A two-dimensional acceptor with heavy–light hole mixing

In effective atomic units H = ½p² + 0.25[(p_x² − p_y²)σ_x + 2p_xp_yσ_y] − 2σ_z − 1/r, with Pauli matrices σ for the two hole subbands. Enclose E, the lowest level with F_z = L_z + σ_z = 0, in the 2D continuum.

Bounds are rounded outwards (lower ones down, upper ones up), and each ε up to which W ≥ 0 is proved is rounded down. Gaps and percentages come from the printed numbers.

The bands' inverse masses are 0.5 and 1.5. At p = 0 the states σ_z = 1, −1 have energies −2 and 2, so the lowest edge is E₀ = −2. The kinetic energy is ½p·Gp for a 4×4 matrix G, whose symmetric choice has eigenvalues 0, 1 (×2) and 2. The momenta commute, so ½iε_abσ_z can be added to G_ab for free, which makes them 0.5 (×3) and 2.5.

The kinetic energy is at least 0.25p², and the sector's lowest Coulomb level has n = 3/2, so E ≥ −1/(2·0.5·1.5²) − 2 ≥ −2.4445. From above, the trial function r e^(−λr) with n, m, spin = 3/2, −1, ↑ has ⟨H⟩ = 0.5λ² − (2/3)λ − 2, and λ = 0.67 gives E ≤ −2.2222.

To prove E ≥ ε, show that H − ε has no negative eigenvalue. For a share t of the kinetic energy, write H − ε = [t(p² + λ²)/2 − 1/r] + W. The bracket is diagonal in the Sturmians, which are Coulomb functions with the common exponent λ and ⟨1/r⟩ = 1. Its entries are tλn − 1, with n = radial nodes + |m| + ½, so only the first few are negative. W is a sum of squares ‖Xψ‖². Projecting each Xψ on a few Sturmians can only lower it, and leaves a finite matrix (Bazley–Fox).

Take t = 0.49, λ = 1.4 and ε = −2.4803, so that W = ½p·(G − 0.49)p + diag(0.0001, 4.0001). Drop the last term, which is positive. Let c₁ to c₈ be ψ's coefficients on (n, m, spin) = (3/2, 1, ↓), (3/2, −1, ↑), (5/2, 1, ↓), (5/2, −1, ↑), (7/2, 1, ↓), (7/2, −1, ↑), (9/2, 1, ↓), (9/2, −1, ↑). The bracket is nonnegative on all others, and on these it gives
  0.029c₁² + 0.029c₂² + 0.715c₃² + 0.715c₄² + 1.401c₅² + 1.401c₆² + 2.087c₇² + 2.087c₈².
Projected on n ≤ 7/2, the term in p·(G − t)p adds
  0.5352(c₁ + 0.9810c₂ + 0.5758c₃ + 0.5664c₄ − 0.003738c₅ − 0.002068c₇)²
  + 0.02011(c₂ + 0.03944c₃ + 0.5372c₄ + 0.09760c₅ − 0.09949c₆ + 0.05400c₇ − 0.05504c₈)²
  + 0.7121(c₃ + 0.9831c₄ + 0.7024c₅ + 0.6952c₆ − 0.003652c₇ + 6.129e-5 c₈)²
  + 0.02393(c₄ + (12√2/121)c₅ + 0.5645c₆ + 0.1086c₇ − 0.1104c₈)²
  + 0.8861(c₅ + 0.9882c₆ + (√15/5)c₇ + 0.7654c₈)²
  + 0.02088(c₆ + (√15/5)c₈)²
  + 0.3535(c₇ + (100/101)c₈)²
  + 0.006965(c₈)².
The sum has the diagonal 0.564, 0.564, 1.60, 1.60, 2.64, 2.64, 2.97, 2.97. Eliminating c₈ down to c₁ gives the pivots 2.97, 2.71, 2.40, 1.99, 1.46, 1.09, 0.479, 0.075. With no negative pivots, E ≥ −2.4803.

Now every square is projected on n ≤ N + 1. The upper bound is Rayleigh–Ritz's on n ≤ N, with its own λ, and both are checked in interval arithmetic.
N | functions | λ | t | lower | upper | gap/binding | seconds, given λ
3/2 | 2 | 1 | 0.47 | −2.2353 | −2.2254 | 0.043 | 0.09
5/2 | 4 | 0.95 | 0.49 | −2.2330 | −2.2295 | 0.015 | 0.09
7/2 | 6 | 0.95 | 0.498 | −2.23168 | −2.23086 | 0.0035 | 0.1
11/2 | 10 | 0.95 | 0.498 | −2.231417 | −2.231336 | 3.5e-4 | 0.09
15/2 | 14 | 0.95 | 0.499 | −2.2313902 | −2.2313856 | 2.0e-5 | 0.08
21/2 | 20 | 0.95 | 0.499 | −2.23138721 | −2.231386921 | 1.2e-6 | 0.09
29/2 | 28 | 0.95 | 0.499 | −2.231386991 | −2.231386930 | 2.6e-7 | 0.1
The binding energy obeys 0.231386930 ≤ E₀ − E ≤ 0.231386991, and relative gaps use its lower end. The earlier lower bounds fall short of the best upper one by 92% (heaviest mass) and 108% (the worked projection).

At N = 15/2 and λ = 0.95, a small t leaves more Sturmians with tλn < 1, and a large t makes W ≥ 0 fail sooner:
t | 1/(tλ) | W ≥ 0 is proved up to ε = | lower
0.05 | 21.1 | −2.0226 | none found
0.1 | 10.5 | −2.0452 | none found
0.3 | 3.51 | −2.1354 | −2.23154
0.49 | 2.15 | −2.2212 | −2.2313951
0.499 | 2.11 | −2.2252 | −2.2313902

The best Ritz function's moments (uncertified), with the first trial's in brackets, are ⟨1/r⟩ ≈ 0.482 (0.447), ⟨r⟩ ≈ 2.83 (2.99), ⟨p²⟩ ≈ 0.526 (0.449) and ⟨σ_z⟩ ≈ 0.995 (1.00).

Other levels, bounded the same way:
sector | level | lower | upper | level − E ≥ | ≤
F_z = 1 | 1 | −4.35376 | −4.35345 | −2.12238 | −2.12206
F_z = 2 | 1 | −2.22999 | −2.22997 | 0.00139 | 0.00142
F_z = −1 | 1 | −2.08196 | −2.08193 | 0.14942 | 0.14946

The sector's lowest level of H + gσ_z is concave in g, and its slope is the mean ⟨σ_z⟩. So the chords between lower bounds at ±g and E ≤ −2.231386930 enclose that mean.
g | lower at g | lower at −g | mean ≥ | ≤
0.6 | −1.635478324 | −2.829231427 | 0.9931 | 0.9965
0.06 | −2.171678447 | −2.291113587 | 0.99514 | 0.99545
0.006 | −2.225415321 | −2.237359374 | 0.99526 | 0.99541